A lower bound on the ²P energy of Te⁴⁷⁺ from three moments of the distance between electrons

In Te⁴⁷⁺, N = 5 electrons move around a fixed nucleus of charge Z = 52. In atomic units their nonrelativistic Hamiltonian is H = Σ h_i + Σ 1/r_ij, with h = −½∇² − Z/r and the second sum over the 10 pairs. We bound E, the lowest energy with total spin S = 1/2, orbital angular momentum L = 1 and even parity, in the continuum and not just in a basis set. H conserves those and the z components of S and L, so we fix them all. States and levels of H always mean those of this sector. Working is shown rounded, but the final bounds have been verified in interval arithmetic from the exact integrals. Bounds on E are rounded outwards, and the windows between them come from the printed numbers. Some other working uses unrounded values, so its last digits may not match, and a number printed as zero may only be small.

Shells and pairs
The levels of h are −Z²/2n², which is −1352 for the K shell (1s) and −338 for the L shell (2s and 2p). Call everything orthogonal to them external, or X. There h ≥ −Z²/18 = −150.2. The lowest occupation of the shells is K²L³, with a one-electron energy of −(11/8)Z² = −3718. Its only ²P term comes from the configuration 1s² 2s 2p².

The mean of any function of r₁₂ in a pair state is a combination of the direct and exchange radial integrals F^k and G^k of its k-th Legendre component. For Z = 1 these are:
integral | r₁₂ | 1/r₁₂ | 1/r₁₂²
F⁰(1s,1s) | 35/16 | 5/8 | 2/3
F⁰(1s,2s) | 1007/162 | 17/81 | 0.09007
G⁰(1s,2s) | −896/19683 | 16/729 | 512/10935
F⁰(1s,2p) | 2549/486 | 59/243 | 0.08833
G¹(1s,2p) | −896/2187 | 112/2187 | 256/3645
F⁰(2s,2s) | 2167/256 | 77/512 | 4/105
F⁰(2s,2p) | 2001/256 | 83/512 | 17/420
G¹(2s,2p) | −837/256 | 45/512 | 3/56
F⁰(2p,2p) | 1815/256 | 93/512 | 11/210
F²(2p,2p) | −165/256 | 45/512 | 2/21

They scale as 1/Z, Z and Z². Here are the pair states at Z = 52, with the mean number of pairs that the ²P term has in each.
pair | number | integrals | ⟨r₁₂⟩ | ⟨1/r₁₂⟩ | ⟨1/r₁₂²⟩
1s² ¹S | 1 | F⁰ | 0.04207 | 32.50 | 1803
1s2s ¹S | 1/2 | F⁰ + G⁰ | 0.1187 | 12.05 | 370.1
1s2s ³S | 3/2 | F⁰ − G⁰ | 0.1204 | 9.772 | 116.9
1s2p ¹P° | 1 | F⁰ + (1/3)G¹ | 0.09824 | 13.51 | 302.1
1s2p ³P° | 3 | F⁰ − (1/3)G¹ | 0.1035 | 11.74 | 175.5
2s² ¹S | 0 | F⁰ | 0.1628 | 7.820 | 103.0
2s2p ¹P° | 3/2 | F⁰ + (1/3)G¹ | 0.1294 | 9.953 | 157.7
2s2p ³P° | 1/2 | F⁰ − (1/3)G¹ | 0.1713 | 6.906 | 61.16
2p² ¹S | 0 | F⁰ + (2/5)F² | 0.1314 | 11.27 | 244.6
2p² ³P | 1 | F⁰ − (1/5)F² | 0.1388 | 8.531 | 90.13
2p² ¹D | 0 | F⁰ + (1/25)F² | 0.1358 | 9.628 | 151.9
The pairs 2s² ¹S and 2p² ¹S have the same symmetry. The element between them, −G¹(2s,2p)/√3, is 0.03630 for r₁₂ and −2.639 for 1/r₁₂.

The upper bound
Summed over the pairs, the repulsion is 32.50 + (1/2)·12.05 + (3/2)·9.772 + 13.51 + 3·11.74 + (3/2)·9.953 + (1/2)·6.906 + 8.531 = 128.8, so the hydrogenic state has the energy −3589.2. With Z − q in place of Z in its orbitals, it has −(11/8)(Z² − q²) + 2.477(Z − q). That is least at q = 0.901, and gives E ≤ −3590.2. Hydrogenic orbitals with the separate charges 51.6 for 1s, 50.5 for 2s and 49.8 for 2p, made orthogonal in order of n, give E ≤ −3591.0.

A first lower bound
Bazley's inequality says that 1/r₁₂ ≥ Π(Π r₁₂ Π)⁻¹Π for any projector Π on pair states. For each pair we may choose Π according to where the other electrons are, since that commutes with everything that acts on the pair. Take Π to project on the KK, KL or LL pair states, whichever makes the number of K electrons 2. The resulting Hamiltonian conserves the occupation of the shells. With two K electrons, each pair within the K and L shells keeps a repulsion of 1/⟨r₁₂⟩. The exception is 2s² ¹S with 2p² ¹S, whose 2 × 2 matrix has to be inverted. That gives them 6.546 and 8.111, with −1.809 between them. All other pairs keep nothing.

In K²L³ the repulsion kept is 23.77 + (1/2)·8.427 + (3/2)·8.305 + 10.18 + 3·9.663 + (3/2)·7.731 + (1/2)·5.839 + 7.203 = 101.3, which gives an energy of −3616.7. In K²L²X, the K and L electrons must have spin 0 or 1. Of such terms, 1s² 2s² with 1s² 2p² ¹S keeps the least repulsion, 23.77 + 8.427 + 3·8.305 + 6.546 = 63.7 in 1s² 2s², likewise 71.1 in 1s² 2p², and −1.8 between them. The lower eigenvalue of that matrix is 63.2. In the same way, each other occupation that occurs in the sector has a floor under its energy.
occupation | one-electron energy ≥ | lowest term | repulsion kept | floor
K²L²X | −3530.2 | 1s² 2s² with 1s² 2p² ¹S | 63.2 | −3467.0
K²LX² | −3342.4 | 1s² 2s ²S | 40.4 | −3302.0
KL⁴ | −2704.0 | – | 0 | −2704.0
KL³X | −2516.2 | – | 0 | −2516.2
KL²X² | −2328.4 | – | 0 | −2328.4
L⁵ | −1690.0 | – | 0 | −1690.0
L⁴X | −1502.2 | – | 0 | −1502.2
L³X² | −1314.4 | – | 0 | −1314.4
Of the remaining occupations that symmetry doesn't rule out, K²X³ has the lowest floor, −3130.9.
Every floor is higher, so E ≥ −3616.7.

Spending the spare energy
The other occupations have energy to spare, and we can trade it for more repulsion in the lowest one. Write V = 1/r₁₂, W = Π(Π r₁₂ Π)⁻¹Π and Q = 1 − Π. Bazley's inequality loses Δ = ΠVΠ − W. For any operator Y, expanding (1 − r₁₂Y)†V(1 − r₁₂Y) ≥ 0 gives V ≥ Y + Y† − Y†r₁₂Y. With Y = (1 − τ)W + τVΠ, that is V ≥ ΠVΠ − (1 − τ)²Δ + τ(QVΠ + ΠVQ). The last term takes the pair out of Π, and we remove it by completing a square with any κ > 0:
V ≥ ΠVΠ − (1 − τ)²Δ − τ²σ²/κ − κQ, where σ² = ΠV²Π − (ΠVΠ)².
The best τ is Δκ/(Δκ + σ²), which recovers τΔ. In return, a pair that is outside Π now attracts with strength κ. We use this only where the other electrons' shells are those of K²L³ less a pair in Π, with its own κ and τ for KK, KL and LL pairs, and keep Bazley's inequality elsewhere.

For example, 1s2p ³P° has Δ = 11.74 − 1/0.1035 = 2.07 and σ² = 175.5 − 11.74² = 37.8. For small κ a class of pairs recovers about κΔ²/σ². Summed over the pairs:
pairs | Δ | σ² | Δ²/σ²
KK | 8.73 | 746 | 0.10
KL | 13.6 | 377 | 0.49
LL | 5.20 | 112 | 0.24

Each other occupation pays for every pair whose removal leaves the same shells as removing a pair from K²L³. Its spare energy, the height of its floor above −3616.7, has to cover both that payment and the gain in the bound.
occupation | spare energy | payment
K²L²X | 149.7 | 2κ_KL + 2κ_LL
K²LX² | 314.7 | κ_LL
KL⁴ | 912.7 | 4κ_KK + 6κ_KL
KL³X | 1100 | κ_KK + 3κ_KL
KL²X² | 1288 | κ_KL
L⁵ | 1927 | 10κ_KK
L⁴X | 2114 | 4κ_KK
L³X² | 2302 | κ_KK

The occupation with the least to spare for each payment is K²L²X. A unit of its spare energy buys at first 0.49/2 = 0.24 from KL pairs or 0.24/2 = 0.12 from LL pairs. It pays nothing for KK pairs, so only the other occupations limit κ_KK. We optimize the prices in several forms, to two digits, and note which occupation has the least left over.
form | κ_KK | κ_KL | κ_LL | least left over | gain
all equal | 34 | 34 | 34 | K²L²X | 13.1
only KK pairs | 190 | 0 | 0 | L⁵ | 6.0
only KK and KL pairs | 120 | 67 | 0 | K²L²X | 14.7
only KK and LL pairs | 190 | 0 | 69 | K²L²X | 10.0
all free | 150 | 43 | 23 | K²L²X | 16.5

The proof
KK pairs: σ²/κ is 746/150 = 4.98, so take τ = 0.64 ≈ 8.73/(8.73 + 4.98). The loss is 0.36²·8.73 + 0.64²·4.98 = 3.17.
KL pairs: σ²/κ is 377/43 = 8.78, so take τ = 0.61 ≈ 13.6/(13.6 + 8.78). The loss is 0.39²·13.6 + 0.61²·8.78 = 5.33.
LL pairs: σ²/κ is 112/23 = 4.87, so take τ = 0.52 ≈ 5.20/(5.20 + 4.87). The loss is 0.48²·5.20 + 0.52²·4.87 = 2.51.
So K²L³ keeps a repulsion of 128.8 − 11.0 = 117.8, for an energy of −3600.2. After paying, the lowest other floors are −3467.0 − 2·43 − 2·23 = −3599.0 for K²L²X, −2704.0 − 4·150 − 6·43 = −3562.0 for KL⁴ and −3302.0 − 23 = −3325.0 for K²LX².

Result
−3600.2 ≤ E ≤ −3591.0. The window of 9.2 is 7.1% of the hydrogenic state's repulsion, where Bazley's inequality alone left 25.7.